Three strictly correlated electrons in a dot of 10 squares

In the continuous plane, the density ρ is constant on unit squares, listed with their lowest corners: A (0,0) 0.15, B (1,0) 0.25, C (2,0) 0.35, D (3,0) 0.25, E (0,1) 0.2, F (1,1) 0.35, G (2,1) 0.6, H (3,1) 0.35, J (2,2) 0.3, K (2,3) 0.2. Pairs at distance d repel with w = 1/√(d² + 1). V is the least mean repulsion of any plan, a joint distribution of the 3 positions with density ρ.

Bounds on V are rounded outwards (lower ones down, upper ones up), and the constant κ is rounded up. Gaps come from the printed numbers.

With ∫rρ = (6.8, 4.2) and ∫r²ρ = 26.300, the mean d² of a pair is at most (26.300 − 63.88/3) ≈ 5.007, which would need a fixed centre of mass. As w is falling and convex in d², V ≥ 1.224.

A plan on cell centres becomes a continuous one, with the same distances, when all particles slide together across their cells. This one gives V ≤ 1.455:
probability | cells | d² | repulsion, rounded
0.15 | AGH | 5, 10, 1 | 0.408 + 0.302 + 0.707 = 1.417
0.05 | BGH | 2, 5, 1 | 0.577 + 0.408 + 0.707 = 1.692
0.15 | BGK | 2, 10, 4 | 0.577 + 0.302 + 0.447 = 1.326
0.05 | BHJ | 5, 5, 2 | 0.408 + 0.408 + 0.577 = 1.393
0.1 | CFH | 2, 2, 4 | 0.577 + 0.577 + 0.447 = 1.601
0.2 | CFJ | 2, 4, 2 | 0.577 + 0.447 + 0.577 = 1.601
0.05 | CGK | 1, 9, 4 | 0.707 + 0.316 + 0.447 = 1.470
0.2 | DEG | 10, 2, 4 | 0.302 + 0.577 + 0.447 = 1.326
0.05 | DFJ | 5, 5, 2 | 0.408 + 0.408 + 0.577 = 1.393

For a lower bound, take any plan and round each coordinate up or down at random, independently and without bias, to a mesh of spacing h. That adds a variance of h²/6 on average, so if w″ ≤ κ the repulsion rises by at most κh²/6 for each pair and axis, or κh² in all. Here w″ peaks at d² = 1.5, and κ = 0.203 suffices. Whatever the plan, each cell's weight goes equally to its corners, giving node occupations m. So for any potential u on the nodes, the rounded plan costs at least the mesh bound, Σmu + min(repulsion − Σu), minimized over all their configurations. For h = 1, with an optimal u rounded:
y = 0, x = 0, 1, 2, 3, 4: m = 0.0375, 0.1, 0.15, 0.15, 0.0625; u = 0, 0.182, 0.357, 0.321, 0.157
y = 1, x = 0, 1, 2, 3, 4: m = 0.0875, 0.2375, 0.3875, 0.3875, 0.15; u = 0.09, 0.353, 0.647, 0.568, 0.262
y = 2, x = 0, 1, 2, 3, 4: m = 0.05, 0.1375, 0.3125, 0.3125, 0.0875; u = 0.065, 0.317, 0.545, 0.49, 0.226
y = 3, x = 2, 3: m = 0.125, 0.125; u = 0.219, 0.207
y = 4, x = 2, 3: m = 0.05, 0.05; u = 0.01, 0.01
Rounded down, Σmu is 1.1758 and the minimum is 0.0988, with particles at (0, 1), (3, 1) and (2, 2).

Finer meshes, with upper bounds from sliding plans across cells of side h (the best of which stands for V in gap/V), give
h | nodes | mesh bound | κh², rounded up | V ≥ | V ≤ | gap/V | time
1 | 19 | 1.274 | 0.203 | 1.071 | 1.455 | 28% | 0.03 s
1/2 | 57 | 1.334 | 0.051 | 1.283 | 1.374 | 6.7% | 0.05 s
1/3 | 115 | 1.344 | 0.023 | 1.321 | 1.364 | 3.2% | 0.2 s
1/4 | 193 | 1.3489 | 0.0127 | 1.3362 | 1.3593 | 1.7% | 0.9 s
1/6 | 409 | 1.3518 | 0.0057 | 1.3461 | 1.3564 | 0.76% | 7 s

Averages over the finest plan (uncertified):
one electron in | the others' centre | nearest neighbour
A, around (0.5, 0.5) | (2.7, 1.5) | 2.1
B, around (1.5, 0.5) | (2.7, 2.0) | 1.6
C, around (2.5, 0.5) | (2.1, 1.8) | 1.5
D, around (3.5, 0.5) | (1.9, 1.6) | 1.7
E, around (0.5, 1.5) | (2.9, 1.3) | 2.0
F, around (1.5, 1.5) | (2.9, 1.4) | 1.6
G, around (2.5, 1.5) | (2.1, 1.3) | 1.5
H, around (3.5, 1.5) | (1.7, 1.3) | 1.6
J, around (2.5, 2.5) | (2.2, 0.9) | 1.6
K, around (2.5, 3.5) | (2.3, 1.0) | 2.3